Cutting furfural into fragments: lower bounds in the Hubbard model

The molecule is C₅H₄O₂, with the SMILES O=Cc1ccco1. Its seven heavy atoms, numbered in that order, have one π orbital each, and the seven bonds are 1–2–…–7 and 3–7. The Hamiltonian is H = −t Σ hᵢⱼ + Σ εᵢnᵢ + U Σ nᵢ↑nᵢ↓, where hᵢⱼ = Σσ (c†ᵢσ cⱼσ + h.c.) hops along a bond. Here t = 1 and U = 8, so energies are in units of t. The site energy εᵢ is −1 on oxygen 1, −6 on oxygen 7, and 0 elsewhere.

We bound E₀, the lowest energy of this finite lattice model with eight π electrons, using interacting pieces of at most five atoms.

Bounds are rounded outwards (lower ones down, upper ones up). Gaps and percentages come from the printed numbers.

From above, the best determinant found, which breaks spin symmetry with |n↑ − n↓| up to 0.97, gives −6.568 and a Lanczos vector of spin 0 over 1225 determinants gives E₀ ≤ −7.140, with a hopping energy of −4.16. For a lower bound, put xᵢ = nᵢ − 1 and qᵢ = xᵢ²/2. Since Σxᵢ = 1, the on-site terms equal 8Σqᵢ − x₁ − 6x₇ − 3, and any multiple μ(Σxᵢ − 1) can be subtracted. If H is cut into pieces, E₀ is at least the sum of their lowest eigenvalues, each taken over all electron numbers N and spins S (Anderson's bound).

Start with the bonds. Each term is shared equally among those of the seven pieces that contain it. Here μ = 0.6, which leaves a constant of −2.4. Like pieces share a row.

piece | how many | N, S | energy ≥
−h₁₂ + 8q₁ + 4q₂ − 1.6x₁ − 0.3x₂ | 1 | 2, 0 | −0.62768
−h₂₃ + 4q₂ + (8/3)q₃ − 0.3x₂ − 0.2x₃ | 2 | 2, 0 | −0.93718
−h₃₇ + (8/3)q₃ + 4q₇ − 0.2x₃ − 3.3x₇ | 1 | 3, 1/2 | −1.65823
−h₄₅ + 4(q₄ + q₅) − 0.3(x₄ + x₅) | 2 | 2, 0 | −0.82843
−h₆₇ + 4(q₆ + q₇) − 0.3x₆ − 3.3x₇ | 1 | 3, 1/2 | −1.60278

So E₀ ≥ −2.4 − 0.62768 − 2×0.93718 − 1.65823 − 2×0.82843 − 1.60278 = −9.81991. The pieces' ground states disagree: ⟨q₂⟩ is 0.046 in {1, 2} but 0.090 in {2, 3} (the trial state has 0.039). Moving a little of a term to the piece where it contributes the higher energy raises the sum.

The next table tunes the shares, then adds a free-electron piece that spans the whole graph (its minimum is −Σ|one-electron levels|), and then lets overlapping pieces trade terms Sᵢ·Sⱼ, xᵢxⱼ and longer hops that cancel in the sum. Each entry has its own tuned μ. A piece that lies inside a larger one is dropped. A linking piece is a bond that those rings miss, with its neighbours if that makes at most six.

pieces | how many | atoms in each | equal | tuned | free piece | trades | gap/hopping energy | seconds
bonds | 7 | 2 | −9.820 | −9.492 | −9.281 | −9.281 | 51% | 2.0
stars (an atom and its neighbours) | 6 | 3–4 | −8.125 | −7.500 | −7.500 | −7.417 | 6.7% | 2.9
connected triples | 8 | 3 | −8.363 | −7.629 | −7.629 | −7.551 | 9.9% | 3.9
pentagons with linking pieces | 2 | 5 | −7.376 | −7.243 | −7.243 | −7.203 | 1.5% | 4.3
connected sets of four | 10 | 4 | −8.094 | −7.337 | −7.337 | −7.257 | 2.8% | 12
bonds with all their neighbours | 6 | 4–5 | −7.952 | −7.272 | −7.272 | −7.188 | 1.2% | 8.9

For the bonds with all their neighbours, the three steps remove 84%, 0% and 10% of the equal shares' gap.

Here is a whole certificate on the pentagons with linking pieces, with the shares from the column “trades” rounded. Here μ = 0.39, which leaves a constant of −2.61. One piece is left with no terms. A piece's slack is its mean in the trial state less its bound.

piece | copies | N, S | energy ≥ | slack
−(h₁₂ + h₂₃) − 0.55h₃₄ − 0.74h₃₇ − 0.15h₄₇ + 8(q₁ + q₂) + 8.31q₃ + 0.06q₄ + 4.13q₇ − 1.39x₁ − 0.39x₂ − 0.99x₃ + 0.45x₄ − 2.42x₇ − 0.11x₃x₄ + 0.65x₃x₇ − 0.63x₄x₇ + 0.01S₃·S₄ − 0.17S₃·S₇ − 0.81S₄·S₇ | 1 | 5, 1/2 | −1.429 | 0.037
−0.45h₃₄ − 0.26h₃₇ − (h₄₅ + h₅₆ + h₆₇) + 0.15h₄₇ − 0.31q₃ + 7.94q₄ + 8(q₅ + q₆) + 3.87q₇ + 0.6x₃ − 0.84x₄ − 0.39(x₅ + x₆) − 3.97x₇ + 0.11x₃x₄ − 0.65x₃x₇ + 0.63x₄x₇ − 0.01S₃·S₄ + 0.17S₃·S₇ + 0.81S₄·S₇ | 1 | 5, 1/2 | −3.172 | 0.033

So E₀ ≥ −2.61 − 1.429 − 3.172 = −7.211. The slacks add up to 0.070, which is this certificate's gap up to rounding, and 53% of that lies in the piece on {1, 2, 3, 4, 7}. The best entry in the table of all the cuts gives −7.188 ≤ E₀ ≤ −7.140.